Delsarte–Yudin and Cohn–Woo three-point bounds for 58 axes on ℝP⁹ with the Yukawa repulsion exp(−4r)/r

N = 58 undirected axes in ℝ¹⁰ act as classical particles. Two at an angle θ have the distance r = sin θ. The energy E sums exp(−4r)/r over all 1653 pairs, and E₀ is its minimum.

Bounds are rounded outwards (lower ones down, upper ones up). The percentages that pairs and triples leave or close come from the printed bounds, and shares of the slack are rounded so that they add up.

Write exp(−4r)/r as f(t), with t = cos²θ. The zonal polynomials of ℝP⁹ are P₁ = (10t − 1)/9, P₂ = (56t² − 24t + 1)/33, P₃ = (1344t³ − 1120t² + 210t − 5)/429, P₄ = (8448t⁴ − 10752t³ + 4032t² − 448t + 7)/1287, … By the addition theorem, each structure factor S_k = 1 + (1/29) Σ_pairs P_k(t) is a sum of squares. For h = Σ c_k P_k,
E = 1682 c₀ − 29 h(1) + Σ_pairs (f − h) + 29 Σ_(k≥1) c_k S_k,
so E₀ ≥ 1682 c₀ − 29 h(1) if h ≤ f and c₁, c₂, … ≥ 0.

Where should h touch f? The uniform moments are ⟨t^j⟩ = 1/10, 1/40, 1/112, … If S₁ to S_m vanished, a particle's 57 partners would have Σ t^j = 58⟨t^j⟩ − 1 = 24/5, 9/20, −27/56, … up to j = m. Rule m, the Gauss or Radau quadrature for these sums, puts w partners at each root t of a polynomial. As f's derivatives are nonnegative, its Hermite interpolant there is an h ≤ f. Each has c_k ≥ 0, and proves E₀ ≥ 29 Σ w f. The last column is the rule's own 1 + Σ w P_(m+1)(t), which no real configuration can make negative. All entries are calculated from the unrounded t and w.
m | polynomial | t (w) | f(t) | lower bound | S_(m+1)
1 | 95t − 8 | 0.084 (57) | 0.02273 | 37.579 | −0.078
2 | t(32t − 3) | 0 (5.8), 3/32 (51.2) | 0.01832, 0.02331 | 37.698 | 1.6
At m = 3, 28t² + 318t − 27 has a root outside (0, 1). Rule 2 has S₄ = 0.72, S₅ = 1.1, S₆ = 1.0, S₇ = 0.95, S₈ = 1.0, and nothing negative up to k = 14, so by duality those degrees add nothing.

For an explicit h of degree 2, round the nodes to 0, 0.1, 0.1 (doubled where h is tangent). Calculated unrounded and shown to 6 decimals, f's divided differences are
order 0: 0.018316, 0.023705, 0.023705
order 1: 0.053897, 0.063145
order 2: 0.092475
h = 0.018316 + 0.053897t + 0.092475t(t − 0.1)
= 0.018316 + 0.04465t + 0.092475t²
= 0.025093 + 0.075854 P₁ + 0.054494 P₂.
Here f − h = t(t − 0.1)² f⁽³⁾(ξ)/6 ≥ 0, h(1) = 0.155441 and E₀ ≥ 37.69.

Could real particles follow rule 2? Call its shells A, B. The polynomials ℓ_a = Σ ℓ_ak P_k that are 1 on shell a and 0 on the others are −0.0667 − 9.6 P₁, 1.0667 + 9.6 P₁. Sums of their products would be uniform averages, so a pair in shell c, at t, would carry 58 Σ ℓ_ak ℓ_bk P_k(t)/n_k − ℓ_a(1)δ_bc − ℓ_b(1)δ_ac triangles with the other sides a and b, where n_k = 1, 54 counts harmonics. The table uses the unrounded t and ℓ.
ab on c | Gram determinant (best signs) | count
AA on A | 1 | 8.593
AB on A | 0.906 | −3.793
BB on A | 0.813 | 54.993
AA on B | 0.906 | −0.43
AB on B | 0.813 | 6.23
BB on B | 0.776 | 43.97
The count is negative for AB on A and AA on B.

For three distinct particles x, y, z let u = x·y, v = x·z, p = y·z − uv and q = (1 − u²)(1 − v²). The zonal polynomials of the azimuths about x become Q₀ = 1, Q₁ = p, Q₂ = (9p² − q)/8, Q₃ = (11p³ − 3pq)/8, Q₄ = (143p⁴ − 66p²q + 3q²)/80, Q₅ = (39p⁵ − 26p³q + 3pq²)/16, … Averaged over triples, for i, j of the parity of k, M_k[i, j] = 56⟨u^i v^j Q_k⟩ + ⟨u^(i+j) (1 − u²)^k⟩ is positive semidefinite, by the same addition theorem, and the Gram determinant requires q ≥ p². A semidefinite program adds this up to total degree D, and interval arithmetic verifies its bound.
D | moments | nearest shells t (w) with w > 0.06, uncertified | lower bound | seconds
8 | 14 | 0 (5.7), 0.09 (51.3) | 37.699 | 0.2
12 | 33 | 0.0005 (0.7), 0.02 (7.6), 0.1 (48.7) | 37.702 | 0.5
16 | 63 | 0 (4.4), 0.06 (12.6), 0.1 (40) | no gain | 2.6
20 | 107 | 0 (4.4), 0.06 (12.7), 0.1 (39.9) | no gain | 4.8

The best of 1000 numerical descents has, numerically, 5 kinds of site (36 + 9 + 6 + 4 + 3), with t from 0 to 0.181. Its verified energy gives 37.702 ≤ E₀ ≤ 37.820. Random positions average 43.697, so the correlation energy (the amount that the upper bound saves) is 5.877. Pairs alone leave 2.1% of the correlation energy. Triples close 0.8% of that at D = 8, 3.3% at D = 12, 3.3% at D = 16 and 3.3% at D = 20, leaving 2.0%.

At D = 12 the gain over pairs (uncertified) falls to 13% without M₁, 30% without M₂ and under 1% without M₃. It stays above 95% without any one of q ≥ p², M₀, M₄ and M₅. These tests don't cover the other constraints. At D = 16, S₁ to S₄ are 0, 0.00081, 1.6, 0.72 in the relaxed optimum (where 0 means under 10⁻⁴) and 0.0012, 0.067, 1.6, 0.77 in the trial. On the trial, the certificate's slack comes from M₄ (36%), M₃ (25%), M₂ (23%), penalized triangles (14%) and smaller terms (2%). No pair's slack can exceed the gap, so interval bounds on it show that a ground state has every r ≥ 0.35.